Glauber dynamics of a lattice gas on the triangular lattice with a site on every edge

Every site of the triangular lattice with a site on every edge (each corner site has 6 neighbours; each edge site has 2 neighbours) has a particle (●) or none (○). A configuration's weight has a factor 1/2 per bond with both ends occupied, 3 per particle on corner sites and 3/2 per particle on edge sites. At rate 1 each site is redrawn given the rest. Bound the generator's least nonzero decay rate Δ, for all large periodic systems whose sides are multiples of 6 cells.

All bounds and ranges are rounded outwards (lower limits down, upper ones up). The percentage width comes from the printed bounds.

Dobrushin's bound. A one-site difference between two coupled copies heals at rate 1. It spreads to a neighbour no faster than its influence, the total variation by which it changes that neighbour's law. So Δ ≥ 1 − Σ influence. Throughout, outside neighbours are treated as independent, even if shared or adjacent, which only adds cases. A site's law, as one neighbour (the partner) changes, with one row for each value of its odds:
other neighbours | odds ●:○ without the partner | P(●) if the partner is ●, ○ | influence
corner site:
●●●●● | 3:32 | 3/67, 3/35 | 96/2345
●●●●○ | 3:16 | 3/35, 3/19 | 48/665
●●●○○ | 3:8 | 3/19, 3/11 | 24/209
●●○○○ | 3:4 | 3/11, 3/7 | 12/77
●○○○○ | 3:2 | 3/7, 3/5 | 6/35
○○○○○ | 3:1 | 3/5, 3/4 | 3/20
edge site:
● | 3:4 | 3/11, 3/7 | 12/77
○ | 3:2 | 3/7, 3/5 | 6/35
Here weighting corner and edge sites 7:4 multiplies each term by the neighbour's weight over the site's, and 1 − max((24/7)·6/35, (7/2)·6/35) gives Δ ≥ 2/5.

Pairs. Minus the generator is a sum H of projectors hₓ = 1 − (conditional average over site x), which commute unless adjacent, so H² ≥ H + Σ{h,h′} over bonds. Also {h,h′} ≥ −c(th + h′/t) for any t > 0, with c the two sites' maximal correlation given the rest. The largest distinct values:
their odds without each other | joint weights | c²
3:2, 3:2 | [[9,12], [12,8]] | 72²/(21·20·21·20) = 36/1225
So the largest c equals the largest influence, and this gains nothing on Dobrushin.

The coefficient of h may depend on the other sites, which h leaves alone. An exact check shows {h,h′} + ah + a′h′ ≥ 0 with these a, listed by the site's odds without its partner, for partner ●, ○:
corner site: 3:32 → 0.09, 0; 3:16 → 0.11, 0.02; 3:8 → 0.13, 0.04; 3:4 → 0.14, 0.07; 3:2 → 0.14, 0.09; 3:1 → 0.11, 0.09
edge site: 3:4 → 0.27, 0.28; 3:2 → 0.26, 0.27
Over its bonds, a site's a add up, for example, to 2·0.02 + 4·0.13 = 0.56 amid ●●●●○○ (corner); 3·0.04 + 3·0.14 = 0.54 amid ●●●○○○ (corner); 4·0.07 + 2·0.14 = 0.56 amid ●●○○○○ (corner); 5·0.09 + 0.11 = 0.56 amid ●○○○○○ (corner); 2·0.27 = 0.54 amid ●● (edge); 0.28 + 0.26 = 0.54 amid ●○ (edge); 2·0.27 = 0.54 amid ○○ (edge). The largest possible sum is 0.56, so Δ ≥ 0.44.

Clusters. A semidefinite program shares the products in H² among the bonds and the connected sets of k sites, so that each set's Σb{h,h′} + Σah is ≥ 0 for every boundary. Then Δ ≥ 1 − Σa, summed over the sets that contain a site.
k | shapes | boundary cases | Δ ≥ (each a constant) | Δ ≥ (each a depends on the neighbours) | unknowns in the latter | seconds
2 | 1 | 12 | 0.406 | 0.464 | 16 | 0.02
3 | 2 | 48 | 0.420 | 0.472 | 54 | 0.1
4 | 2 | 88 | 0.430 | 0.476 | 84 | 0.5
5 | 4 | 259 | 0.436 | 0.479 | 158 | 10
Without the positive products of non-neighbours, k = 5 gives 0.469.

Upper bound. Δ ≤ ⟨H²⟩/⟨H⟩ for any test function. Take Σεₓuₓ, with u = 1, 0 on ●, ○ and ε alternating in sign, of size 2:1 on corner and edge sites. With dₓ = hₓuₓ, the ratio is 1 + 2Σ_bonds Re(ε*ε′)⟨dd′⟩/Σ_sites |ε|²⟨d²⟩. Each average lies between its extremes over all boundary conditions of a surrounding patch:
patch | ⟨d²⟩ corner | ⟨d²⟩ edge | ⟨dd′⟩ | Δ ≤
8 sites (0.02 s) | 0.168 to 0.208 | 0.23 to 0.241 | 0.0278 to 0.0349 | 0.571
10 sites (0.02 s) | 0.169 to 0.205 | 0.232 to 0.241 | 0.028 to 0.0348 | 0.565
14 sites (0.03 s) | 0.171 to 0.198 | 0.235 to 0.239 | 0.0284 to 0.034 | 0.549
20 sites (0.6 s) | 0.174 to 0.193 | 0.236 to 0.239 | 0.0289 to 0.0323 | 0.535
Per cell, the last is 1 + (−24·0.0289)/(4·0.193 + 3·0.239). So 0.479 ≤ Δ ≤ 0.535, a width of 10% of the upper bound.